A donor in a prolate valley

The masses along x, y and z are 1, 1 and 10. In effective atomic units H = ½p_x² + ½p_y² + 0.05p_z² − 1/r. Enclose E, the lowest level with L_z = m = 0 and even parity under z → −z, in the 3D continuum.

Bounds are rounded outwards (lower ones down, upper ones up). Gaps and percentages come from the printed numbers.

Lowering every inverse mass to 0.1 leaves a Coulomb level with n = 1, so E ≥ −1/(2·0.1·1²) ≥ −5.0000. The kinetic energy contains 0.05(p_x² + p_y² + p_z²) and 0.45(p_x² + p_y²). Each can take part of the charge, as a Coulomb problem in 3 and 2 dimensions with n ≥ 1 and 1/2. Shares in the ratio 0.1 : 0.225 give E ≥ −1/0.65 ≥ −1.5385. From above, the trial function e^(−λr) with nℓ = 1s has ⟨H⟩ = 0.35λ² − λ, and λ = 1.4 gives E ≤ −0.714.

To prove E ≥ ε, show that H − ε has no negative eigenvalue. For a share t of the kinetic energy, write H − ε = [t(p² + λ²)/2 − 1/r] + W. The bracket is diagonal in the Sturmians, which are Coulomb functions with the common exponent λ and ⟨1/r⟩ = 1. Its entries are tλn − 1, with n = radial nodes + ℓ + 1, so only the first few are negative. W is a sum of squares ‖Xψ‖². Projecting each Xψ on a few Sturmians can only lower it, and leaves a finite matrix (Bazley–Fox).

Take t = 0.1, λ = 4.6 and ε = −1.0581, so that W = 0.45(p_x² + p_y²) + 0.0001. Drop the last term, which is positive. Let c₁ to c₁₂ be ψ's coefficients on (nℓ) = 1s, 2s, 3s, 3d, 4s, 4d, 5s, 5d, 5g, 6s, 6d, 6g. The bracket is nonnegative on all others, and on these it gives
  −0.54c₁² − 0.08c₂² + 0.38c₃² + 0.38c₄² + 0.84c₅² + 0.84c₆² + 1.3c₇² + 1.3c₈² + 1.3c₉² + 1.76c₁₀² + 1.76c₁₁² + 1.76c₁₂².
Projected on n ≤ 5, the term in p_x² + p_y² adds
  1.341(c₁ + (31√2/68)c₂ − (3√3/34)c₃ + (21√6/68)c₄ − (4/17)c₅ + (7/17)c₆ − (5√5/34)c₇ + (5√14/68)c₈ − (5√6/68)c₁₀ + (√21/34)c₁₁)²
  + 1.887(c₂ + (25√6/93)c₃ − (5√3/93)c₄ − (8√2/31)c₅ + (14√2/31)c₆ − (5√10/31)c₇ + (5√7/31)c₈ − (5√3/31)c₁₀ + (√42/31)c₁₁)²
  + 2.226(c₃ − (√2/10)c₄ + (3√3/10)c₅ − (3√3/50)c₆ − (√15/5)c₇ + (√42/10)c₈ − (3√2/10)c₁₀ + (3√7/25)c₁₁)²
  + 2.070(c₄ + (2√6/15)c₆ − (√21/21)c₈ + (2√105/21)c₉ − (√14/35)c₁₁ + (√42/21)c₁₂)²
  + 2.070(c₅ − (1/5)c₆ − (√6/3)c₁₀ + (2√21/15)c₁₁)²
  + 1.987(c₆ − (√21/14)c₁₁ + (5√7/14)c₁₂)².
The sum has the diagonal 0.801, 2.36, 3.46, 3.28, 3.84, 4.15, 3.27, 2.78, 3.27, 3.73, 3.10, 3.73. Eliminating c₁₂ down to c₁ gives the pivots 3.73, 2.98, 3.00, 3.16, 2.45, 2.17, 2.73, 2.29, 1.90, 1.35, 0.854, 0.0057. With no negative pivots, E ≥ −1.0581.

Now every square is projected on n ≤ N + 1 and ℓ ≤ max ℓ + 1. The upper bound is Rayleigh–Ritz's on n ≤ N, with its own λ, and both are checked in interval arithmetic.
N | max ℓ | functions | λ | t | lower | upper | gap/binding | seconds, given λ
1 | 0 | 1 | 6 | 0.091 | −1.65 | −0.71 | 1.0 | 0.04
2 | 1 | 2 | 5.5 | 0.099 | −1.58 | −0.71 | 0.94 | 0.05
3 | 2 | 4 | 4.5 | 0.099 | −1.07 | −0.859 | 0.23 | 0.04
5 | 4 | 9 | 4.5 | 0.094 | −0.957 | −0.902 | 0.060 | 0.04
7 | 6 | 16 | 4.5 | 0.092 | −0.935 | −0.9167 | 0.020 | 0.05
10 | 9 | 30 | 5 | 0.074 | −0.9270 | −0.9206 | 0.0069 | 0.06
14 | 10 | 54 | 6 | 0.051 | −0.9237 | −0.92202 | 0.0018 | 0.09
20 | 12 | 98 | 8 | 0.028 | −0.92272 | −0.922314 | 4.4e-4 | 0.06
28 | 15 | 168 | 10 | 0.018 | −0.922473 | −0.922370 | 1.1e-4 | 0.1
40 | 19 | 310 | 12 | 0.012 | −0.922406 | −0.9223822 | 2.6e-5 | 0.2
56 | 24 | 572 | 15 | 0.0081 | −0.9223892 | −0.9223833 | 6.4e-6 | 0.7
The binding energy obeys 0.9223833 ≤ −E ≤ 0.9223892, and relative gaps use its lower end. The earlier lower bounds fall short of the best upper one by 442% (heaviest mass), 67% (split charge) and 15% (the worked projection).

At N = 40 and ε = −0.922406, W = 0.494(p_x² + p_y²) + 0.044p_z² + 0.058406. Without the term in p_x² + p_y², the bound is −19; without p_z², the bound is −1.31.

Keeping only the lowest angular momenta, at N = 40 and the same λ, with t searched afresh:
max ℓ | its weight in ψ at N = 56 (uncertified) | lower | upper
0 | 0.8287 | −1.81 | −0.71
2 | 0.1439 | −1.05 | −0.868
4 | 0.0227 | −0.942 | −0.909
6 | 0.0039 | −0.9262 | −0.9193
8 | 7.0e-4 | −0.92318 | −0.92170

The best Ritz function's moments (uncertified), with the first trial's in brackets, are ⟨1/r⟩ ≈ 1.84 (1.40), ⟨x² + y²⟩ ≈ 0.934 (1.02), ⟨z²⟩ ≈ 0.0812 (0.510), ⟨p_x² + p_y²⟩ ≈ 1.47 (1.31) and ⟨p_z²⟩ ≈ 3.77 (0.653).

Other levels, bounded the same way:
sector | level | lower | upper | level − E ≥ | ≤
m = 0, odd in z | 1 | −0.39538 | −0.39535 | 0.52700 | 0.52704
m = 1, even in z | 1 | −0.17378 | −0.17377 | 0.74860 | 0.74862
m = 1, odd in z | 1 | −0.11735 | −0.11733 | 0.80503 | 0.80506

The sector's lowest level of H + gp_z² is concave in g, and its slope is the mean ⟨p_z²⟩. So the chords between lower bounds at ±g and E ≤ −0.9223833 enclose that mean.
g | lower at g | lower at −g | mean ≥ | ≤
0.01 | −0.8879410 | −0.9642996 | 3.44 | 4.20
0.002 | −0.9149915 | −0.9300801 | 3.69 | 3.85
0.0002 | −0.9216366 | −0.9231447 | 3.733 | 3.807